A particle in a polyiamond of ten triangles

▲A ·· ▲B ··
▼C ▲D ▼E ▲F
▲G ▼H ▲I ▼J

These equilateral triangles of side 1 are joined along their common edges. Bound the lowest eigenvalue λ₁ of the continuum −∇² with hard walls. Is the uncorrected Crouzeix–Raviart level a lower bound?

Bounds are rounded outwards (lower ones down, upper ones up), and the tabulated levels μ are rounded down. Gaps and percentages come from the printed numbers.

The area is 5√3/2, so Faber–Krahn gives λ₁ ≥ 4.195. Along the three lattice directions, chord lengths ℓ are at most (3, 3, 2) in D and H; (3, 2, 2) in E and I; (2, 2, 2) in F and J. Each chord costs at least π²/ℓ², |∇ψ|² is 2/3 of the three squared derivatives' sum, and no triangle, listed or not, has a smaller Σ1/ℓ² than the first, so λ₁ ≥ (2π²/3)(1/9 + 1/9 + 1/4) ≥ 3.107.

Crouzeix–Raviart functions are linear on each triangle and match only at edge midpoints. Their lowest level μ obeys μu = 16u − 4s, where s sums u over the other edges of an edge's two triangles. By Collatz–Wielandt, the largest s/u for any positive u on the 10 inner edges bounds μ from below:

edge | u | s | s/u ≤
AC | 19 | 55 | 2.895
BE | 40 | 72 + 46 = 118 | 2.950
CD | 55 | 19 + 72 + 72 = 163 | 2.964
DE | 72 | 40 + 55 + 72 + 46 = 213 | 2.959
DH | 72 | 55 + 72 + 40 + 46 = 213 | 2.959
EF | 46 | 40 + 72 + 24 = 136 | 2.957
FJ | 24 | 46 + 24 = 70 | 2.917
GH | 40 | 72 + 46 = 118 | 2.950
HI | 46 | 72 + 40 + 24 = 136 | 2.957
IJ | 24 | 24 + 46 = 70 | 2.917

So μ ≥ 16 − 4×163/55 = 228/55, from CD. Liu's bound 1/λ₁ ≤ 1/μ + (0.1893h)² allows for what such functions miss on triangles of side h. With h = 1 it gives λ₁ ≥ 3.609. From above, take a continuous piecewise linear ψ with these values on the lattice with h = 1/2, where dots lie on the wall:

     ·       ·
   ·   ·   ·   ·
 ·   2   ·   6   ·
   ·   7  13  11   ·
     ·  13  16   9   ·
   ·   6  11   9   ·
 ·   ·   ·   ·   ·

With Σψ² = 1123 and Σψψ′ = 2274 over neighbouring pairs, λ₁ ≤ 32(3369 − 2274)/(3369 + 2274) ≤ 6.210. On finer meshes, the same two methods give:

h | edges | μ | lower | upper | gap/upper | time
1/2 | 50 | 4.9859 | 4.772 | 6.207 | 23% | 6 ms
1/4 | 220 | 5.262 | 5.200 | 5.657 | 8.1% | 10 ms
1/8 | 920 | 5.3604 | 5.344 | 5.498 | 2.8% | 20 ms
1/16 | 3760 | 5.3965 | 5.3924 | 5.4472 | 1.0% | 0.1 s (also bounding λ₂ to λ₅)

Given λ₂ ≥ 12.9 from the last mesh, Lehmann–Goerisch with 993 quartic functions narrows this to 5.41934 ≤ λ₁ ≤ 5.41953.

At h = 1, μ ≈ 4.182. With λ₁ ≈ 5.4194, and from h = 1 to 1/16, μ/λ₁ − 1 is −23%, −8.0%, −2.9%, −1.1% and −0.42%. So μ isn't seen to exceed λ₁ on these meshes, though only Liu's term guarantees a bound. That term accounts for 33% of the slack at h = 1/2 and 15% at 1/16.